The saturation field of the spin-1 XXZ J₁–J₂ chain with single-ion anisotropy

Each site n ∈ ℤ has a spin Sₙ of length 1 (ħ = 1), and

H = H₀ − h Sᶻ_total, with H₀ = Σₙ [−(SˣₙSˣₙ₊₁ + SʸₙSʸₙ₊₁) − 1.5 SᶻₙSᶻₙ₊₁ + 1.5 (SˣₙSˣₙ₊₂ + SʸₙSʸₙ₊₂) + 2.25 SᶻₙSᶻₙ₊₂ + (Sᶻₙ)²].

Bracket h_sat, the least h at which the polarized state is a ground state.

Bounds and percentage ranges are rounded outwards (lower ends down, upper ends up), sometimes with a tiny safety margin. Excesses come from the printed numbers.

The polarized state has ⟨H₀⟩ = −1.5 × 1 + 2.25 × 1 + 1 = 1.75 per site. A magnon (one spin lowered by a step) of momentum k costs h + T(k), with T(k) = −2.5 − 2 cos k + 3 cos 2k.

With u = cos k, h + T = h + 6u² − 2u − 5.5. This is h − 1.5 at k = 0 and h + 2.5 at k = π. Over all k, the largest root in h occurs at cos k = 1/6. Below it a magnon lowers the energy, so h_sat ≥ h₁ = 17/3, where h + T = 6(u − 1/6)².

For each spin let ν = s − Sᶻ and β = S⁺/√(2s). Then, summing the quadratic form over sites, H = const + β†(h + T)β + V, with

V = Σₙ [−1.5 νₙνₙ₊₁ + 2.25 νₙνₙ₊₂ + (h − 0.5) νₙ(νₙ − 1)/2].

At h = 17/3, with |A|² = A†A, β†(h + T)β = Σₙ [(1/12) |3S⁺ₙ − S⁺ₙ₊₁ + 3S⁺ₙ₊₂|²]. Magnons attract through νₙνₙ₊₁, so h₁ might not suffice.

N magnons that change H₀ by E prove h_sat ≥ −E/N. A site named twice is lowered twice. On Bloch sums of the magnon pairs S₁S₂, S₁S₄, S₁S₆ and S₁S₈ with momentum π, H₀ changes by [[−9.5, 3, 0, 0], [3, −5, 3, 0], [0, 3, −5, 3], [0, 0, 3, −5]], with lowest level at most −11.4358, so h_sat ≥ 5.7179, above h₁. Each row below limits the span from the first magnon to the last, in sites, which cramps the larger N.

N | greatest span | states | momentum | mean span | h_sat ≥ | above h₁?
2 | 48 | 49 | π | 2.6 | 5.7499 | yes
3 | 24 | 324 | 0.58π | 11.9 | 5.6995 | yes
4 | 12 | 430 | 0 | 8.3 | 5.5439 | no
5 | 8 | 378 | 0.36π | 6.4 | 4.8384 | no
6 | 6 | 216 | π | 5.3 | 4.1319 | no

The two magnons favour S₁S₂ (56%), S₁S₄ (25%) and S₁S₆ (11%), with the rest spread over other configurations.

From above, H is the sum of the translates of

K = −(1/2) (Sˣ₁Sˣ₂ + Sʸ₁Sʸ₂ + Sˣ₂Sˣ₃ + Sʸ₂Sʸ₃) − (3/4) (Sᶻ₁Sᶻ₂ + Sᶻ₂Sᶻ₃) + (3/2) (Sˣ₁Sˣ₃ + Sʸ₁Sʸ₃) + (9/4) Sᶻ₁Sᶻ₃ + (1/3) [(Sᶻ₁)² + (Sᶻ₂)² + (Sᶻ₃)²] − h[(1/3) (Sᶻ₁ + Sᶻ₂ + Sᶻ₃)],

whose polarized state lies below all its states with 1, 2, 3 and 4 magnons beyond h ≈ 10.00000, 6.709, 4.806 and 3.354 respectively (no larger number needs more than the highest of these), so h_sat ≤ 10.00001. Longer runs of sites, and added terms that cancel between translates, give these upper bounds:

cluster | equal shares | best terms added | excess over 5.7499 | time
S₁S₂S₃ | 10.00001 | 6.25001 | 8.7% | 0.04 s
S₁…S₄ | 6.477 | 6.25001 | 8.7% | 0.06 s
S₁…S₅ | 7.519 | 6.027 | 4.8% | 0.2 s

So 5.7499 ≤ h_sat ≤ 6.027, which exceeds h₁ by 1.4 to 6.4%. The lower bound comes from the row with N = 2 and greatest span 48, and the upper from the row S₁…S₅, by separate certificates that are not printed.

With coupling g on (Sᶻₙ)², and 2, 3 and 4 magnons kept within spans of only 32, 16 and 10 sites, which can understate or hide their binding:

g | h₁ | reached at | from 2 to 4 magnons | best upper bound on S₁…S₅
0.25 | 59/12 | cos k = 1/6 | 4.9999 (N = 2) | 5.2762
0.5 | 31/6 | cos k = 1/6 | 5.2499 (N = 2) | 5.5262
1.5 | 37/6 | cos k = 1/6 | 6.2499 (N = 2) | 6.5262
2 | 20/3 | cos k = 1/6 | 6.7499 (N = 2) | 7.0262
3 | 23/3 | cos k = 1/6 | 7.7499 (N = 2) | 8.0262